Ground-state bootstrap of a Kerr oscillator with one-photon driving

A bosonic mode a has, with no cut-off on the number of quanta,
  H = 0.25a†³a³ − 0.5a†²a² − 3a†a + 0.25(a† + a) + (a†²a + a†a²).
Bound its lowest eigenvalue E₀ on both sides.

Bounds, including derived ones, are rounded outwards (lower ones down, upper ones up). Widths and growth factors come from the printed numbers, and keep two significant digits.

Means are taken in a ground state, averaged over complex conjugation, so they are real. The equation of motion is
  [a, H] = 0.75a†²a³ − a†a² + 2a†a + a² − 3a + 0.25
For y(m, n) = ⟨a†ᵐaⁿ⟩, stationarity is the recursion
  0.75(m − n) y(m + 2, n + 2) + 0.25(m − n)(3m + 3n − 7) y(m + 1, n + 1) + (m − 2n) y(m + 1, n) + (2m − n) y(m, n + 1) + 0.25(m − n)(m² + mn + n² − 5m − 5n − 8) y(m, n) − 0.25n(4n − 3) y(m, n − 1) + 0.25m(4m − 3) y(m − 1, n) = 0
Some of its first cases, as ⟨[O, H]⟩ = 0, are
  O = a: 0.75⟨a†²a³⟩ − ⟨a†a²⟩ + ⟨a²⟩ + 2⟨a†a⟩ − 3⟨a⟩ + 0.25 = 0
  O = a²: 1.5⟨a†²a⁴⟩ − 0.5⟨a†a³⟩ + 2⟨a³⟩ + 4⟨a†a²⟩ − 7⟨a²⟩ + 2.5⟨a⟩ = 0
  O = a†a²: 0.75⟨a†³a⁴⟩ + 0.5⟨a†²a³⟩ + 3⟨a†²a²⟩ − 4⟨a†a²⟩ − 0.25⟨a²⟩ + 2.5⟨a†a⟩ = 0
  O = a³: 2.25⟨a†²a⁵⟩ + 1.5⟨a†a⁴⟩ + 3⟨a⁴⟩ + 6⟨a†a³⟩ − 10.5⟨a³⟩ + 6.75⟨a²⟩ = 0
No operator lowers the ground energy, so ⟨O†[H, O]⟩ ≥ 0:
  O = a: −0.75⟨a†³a³⟩ + ⟨a†²a²⟩ − 3⟨a†a²⟩ + 3⟨a†a⟩ − 0.25⟨a⟩ ≥ 0
  O = a†: 0.75⟨a†³a³⟩ + 1.25⟨a†²a²⟩ + 3⟨a†a²⟩ − 5⟨a†a⟩ + 4.25⟨a⟩ − 3 ≥ 0
  O = a†a: −⟨a†a²⟩ − 0.25⟨a⟩ ≥ 0
  O = a²: −1.5⟨a†⁴a⁴⟩ + 0.5⟨a†³a³⟩ − 6⟨a†²a³⟩ + 7⟨a†²a²⟩ − 2.5⟨a†a²⟩ ≥ 0
  O = a†²: 1.5⟨a†⁴a⁴⟩ + 11.5⟨a†³a³⟩ + 6⟨a†²a³⟩ + 8⟨a†²a²⟩ + 30.5⟨a†a²⟩ − 31⟨a†a⟩ + 25⟨a⟩ − 14 ≥ 0

For a short certificate, H equals −27.8 + v†Gv, where the positive pivots of G's Gaussian elimination show that it is a sum of squares:
  v = (a†a², a†a, a, 1), G = [0.25, 0, −0.533, 1.4; 0, 0.316, −0.4, −2.5; −0.533, −0.4, 1.684, 0.25; 1.4, −2.5, 0.25, 27.8], pivots ≈ 0.25, 0.32, 0.041, 0.062
So E₀ ≥ −27.8.

By themselves, squares O†O with O above degree 3 add nothing, since their leading terms can't cancel. They count in the rows that impose both ⟨O†O⟩ ≥ 0 and ⟨O†[H, O]⟩ ≥ 0. The table has the least and greatest ⟨H⟩ that the constraints allow, for all O up to a degree, from exactly checked semidefinite duals. The width between them is relative to 6.46, the best upper bound's gain over the best coherent state, whose energy is about −21.144.

constraints | free moments | lower | upper | width | seconds
squares only | 15 | −27.60271 | none | — | 0.02
both, degree 3 | 17 | −27.60271 | −27.32 | 0.044 | 0.07
both, degree 4 | 22 | −27.6020051 | −27.60184 | 2.6×10⁻⁵ | 0.1
both, degree 5 | 27 | −27.60199911 | −27.60199851 | 9.3×10⁻⁸ | 0.3

A trial state with 70 oscillator states gives E₀ ≤ −27.60199851. With constraints left out at degree 4, each bound's distance from the opposite end of the best interval, [−27.60199911, −27.60199851], grows by the factor in brackets:

restriction | lower | upper
O above degree 3 only annihilates | −27.60219 (×29) | −27.36 (×1500)
O above degree 3 has at most one creation operator | −27.602064 (×9.9) | −27.47 (×830)
⟨O†[H, O]⟩ ≥ 0 only to degree 3, stationarity kept | −27.602019 (×3.1) | −27.521 (×510)
⟨O†O⟩ only to degree 3 | −27.602081 (×13) | −27.591 (×69)

With ⟨H⟩ at most the trial state's energy, the constraints bound other means, beside uncertified values.

mean of | certified at degree 4 | an optimum with squares only
a†a | [5.19672, 5.19674] | 5.20
a†²a² | [22.85006, 22.85019] | 22.85
a† + a | [−4.21618, −4.21615] | −4.22
a†² + a² | [7.09442, 7.09446] | 7.09

The best coherent state, rounded to a = −2.1, gives E₀ ≤ −21.084. On the Fock states |3⟩, |4⟩, |5⟩, |6⟩, |7⟩,
  H = [−10.5, 6.5, 0, 0, 0; 6.5, −12, 4.25√5, 0, 0; 0, 4.25√5, −10, 5.25√6, 0; 0, 0, 5.25√6, −3, 6.25√7; 0, 0, 0, 6.25√7, 10.5],
and the vector (0.3, −0.76, 1, −0.77, 0.34) gives E₀ ≤ −27.06. The ratio ⟨a†²a²⟩/⟨a†a⟩² is in [0.8461, 0.8462], so the number distribution is narrower than Poisson's. The variance of a + a† is in [0.7116, 0.7121], below the vacuum's 1.